Sums of squares for the gap of a 5-state chain with a matrix-product ground state

On an infinite chain with the states |0⟩, |1⟩, |2⟩, |3⟩, |4⟩, Ω has amplitudes ⋯A(s₁)A(s₂)⋯, where
A(0) = [[0,0,0], [0,0,0], [1,0,0]]
A(1) = [[0,1,0], [0,0,1], [1,0,0]]
A(2) = [[0,0,1], [1,0,0], [0,−1,0]]
A(3) = [[1,0,0], [0,0,0], [0,0,0]]
A(4) = [[0,0,0], [0,1,0], [0,0,0]]
In H = Σhᵢ, each h = 3P₁ + 3P₂ + P₃ + P₄ acts on 2 adjacent sites. The P's project on the spans of these orthogonal vectors (squared norms in brackets):
P₁: φ₁ = |00⟩ (1); φ₂ = |04⟩ (1); φ₃ = |30⟩ (1); φ₄ = |34⟩ (1); φ₅ = |40⟩ (1); φ₆ = |43⟩ (1)
P₂: φ₇ = |01⟩ + |24⟩ (2); φ₈ = |10⟩ − |23⟩ (2); φ₉ = |10⟩ + |23⟩ − 2|42⟩ (6); φ₁₀ = 3|01⟩ + 2|10⟩ − 6|11⟩ + 2|23⟩ − 3|24⟩ + 6|32⟩ + 2|42⟩ (102)
P₃: φ₁₁ = |20⟩ − |33⟩ (2); φ₁₂ = |12⟩ − |20⟩ + |21⟩ − |33⟩ (4); φ₁₃ = 2|02⟩ − |12⟩ + |21⟩ − 2|44⟩ (10)
P₄: φ₁₄ = |03⟩ − |13⟩ (2); φ₁₅ = |14⟩ − |31⟩ (2); φ₁₆ = |03⟩ + |13⟩ + |14⟩ + 2|22⟩ + |31⟩ − 2|41⟩ (12)
Bound the bulk gap Δ.

All bounds are rounded outwards (lower ones down, upper ones up). The percentage width comes from the printed bounds.

The entries of A(s₁)A(s₂) give the 2-site states that occur in Ω:
(1,1): |12⟩ + |20⟩ + |21⟩ + |33⟩
(1,2): |14⟩ − |22⟩ + |31⟩
(1,3): |11⟩ + |32⟩
(2,1): |10⟩ + |11⟩ + |23⟩ + |42⟩
(2,2): −|12⟩ + |21⟩ + |44⟩
(2,3): |22⟩ + |41⟩
(3,1): |03⟩ + |13⟩ − |22⟩
(3,2): |01⟩ + |11⟩ − |24⟩
(3,3): |02⟩ + |12⟩ − |21⟩
They span 9 of 25 dimensions. Products of length 2 span all 3×3 matrices and 3 sites have exactly 9 zero-energy states. So on any longer stretch those differ only by their end indices, and Ω is the infinite chain's only one.

The transfer map E(X) = ΣA(s)XA(s)ᵀ is [[1,1,1], [1,1,1], [2,1,0]] on X₁₁,X₂₂,X₃₃ and [[0,1,1], [−1,0,1], [1,−1,0]] on X₁₂,X₂₃,X₃₁ (likewise transposed). From (x + 1)x(x − 1)²(x − 3)(x² + x + 2)² = 0 its top eigenvalue is λ = 3, with left eigenvector L = diag(5, 4, 3) and right R = diag(1, 1, 1). The next in modulus is 1.414e^(±0.62πi), so the correlation length is 1.33.

Upper bound. Superpose, with phases zˣ = e^(ikx), the states in which site x has B in place of A, where B(0) = e₃₁, B(1) = 3e₂₃, B(2) = 4e₁₃, B(3) = 0, B(4) = 0 in matrix units eᵢⱼ. A term of H feels only the copies with B under it, and each φ with N ≠ 0 contributes:
φ | N = ⟨φ|BA + zAB⟩ | weight × tr(N†LNR)/‖φ‖²
φ₇ | e₃₂ | 9/2
φ₈ | (3+z)e₂₁ | 60 + 36 cos k
φ₉ | (3+z)e₂₁ | 20 + 12 cos k
φ₁₀ | 6ze₁₃ + (−12+2z)e₂₁ + 3e₃₂ | 47/2 − (96/17) cos k
φ₁₁ | (4+z)e₁₁ | 85/2 + 20 cos k
φ₁₂ | −ze₁₁ − 3e₂₂ + ze₃₃ | 11
φ₁₃ | 4e₁₁ + 3e₂₂ + (2+z)e₃₃ | 131/10 + (6/5) cos k
φ₁₄ | e₃₁ | 3/2
φ₁₆ | −8e₁₂ + 2ze₂₃ + e₃₁ | 113/4
The sum 4087/20 + (5402/85) cos k, over λ²tr(LR) = 108, is the energy per site: 1773/1360 at k = π. Less their component 35/36 along Ω, copies 0,1,2,3 sites apart overlap by 2.36, −697/1296, 31/144, −31/432, and the Fourier sum of all overlaps is the squared norm per site, 2645/648. So Δ ≤ 0.320. The single mode Σₓe^(ikx)(Oₓ − ⟨O⟩)Ω with O = |2⟩⟨0| and k = π/2 gives 1.03. Optimizing B on 1, 2, 3 sites (36, 180, 900 parameters, 6 s) gives Δ ≤ 0.241, 0.202, 0.196 at k = 5π/8.

Lower bounds. Let εₘ be the least nonzero level of m consecutive terms with open ends. Terms more than 1 apart commute, so their products are ≥ 0, and ‖h‖ ≤ 3. Squaring the block and adding its translates, as Knabe did, then gives Δ ≥ (mεₘ − 3)/(m − 1), which no length below makes positive. More flexibly, a semidefinite program makes Σᵢⱼhᵢhⱼ/(m − |i − j|) − γΣhᵢ/m + Y⊗1 − 1⊗Y ≥ 0 on the block, where Y acts on the excited states of m − 1 terms, within each class of strings that they connect. Over all translates Y cancels and only distant products are missing, so H² ≥ γH and Δ ≥ γ.
m | largest matrix | εₘ ≥ | unknowns in Y | γ | seconds
2 | 38 | 0.1732 | 28 | fails (≈ −1.1) | 0.06
3 | 201 | 0.1644 | 1867 | 0.0552 | 5

What mattered at m = 3. Each version of that inequality is limited by a worst block state (uncertified), whose products at distance 0, 1, … add up to about the best γ, in units of its energy. With Y = 0 it has 19, 51, 30% of its energy on successive terms, whereas Y forces equal shares.
version | % of its energy in the leading parts of h | products by distance | γ
Y = 0 | P₂: 35, P₁: 29, P₃: 20, P₄: 16 | 2.272, −3.030, 0.121 | none
no products beyond distance 1 | P₂: 36, P₄: 23, P₃: 21, P₁: 20 | 2.117, −2.475 | none
full | P₃: 28, P₂: 27, P₄: 26, P₁: 19 | 1.9246, −2.0089, 0.1395 | 0.0552
The best trial state puts 20, 31, 21, 28% of its energy in P₁, P₂, P₃, P₄.

So 0.0552 ≤ Δ ≤ 0.196, a width of 72% of the upper bound. A ring of 6 sites has gap 0.194 (uncertified).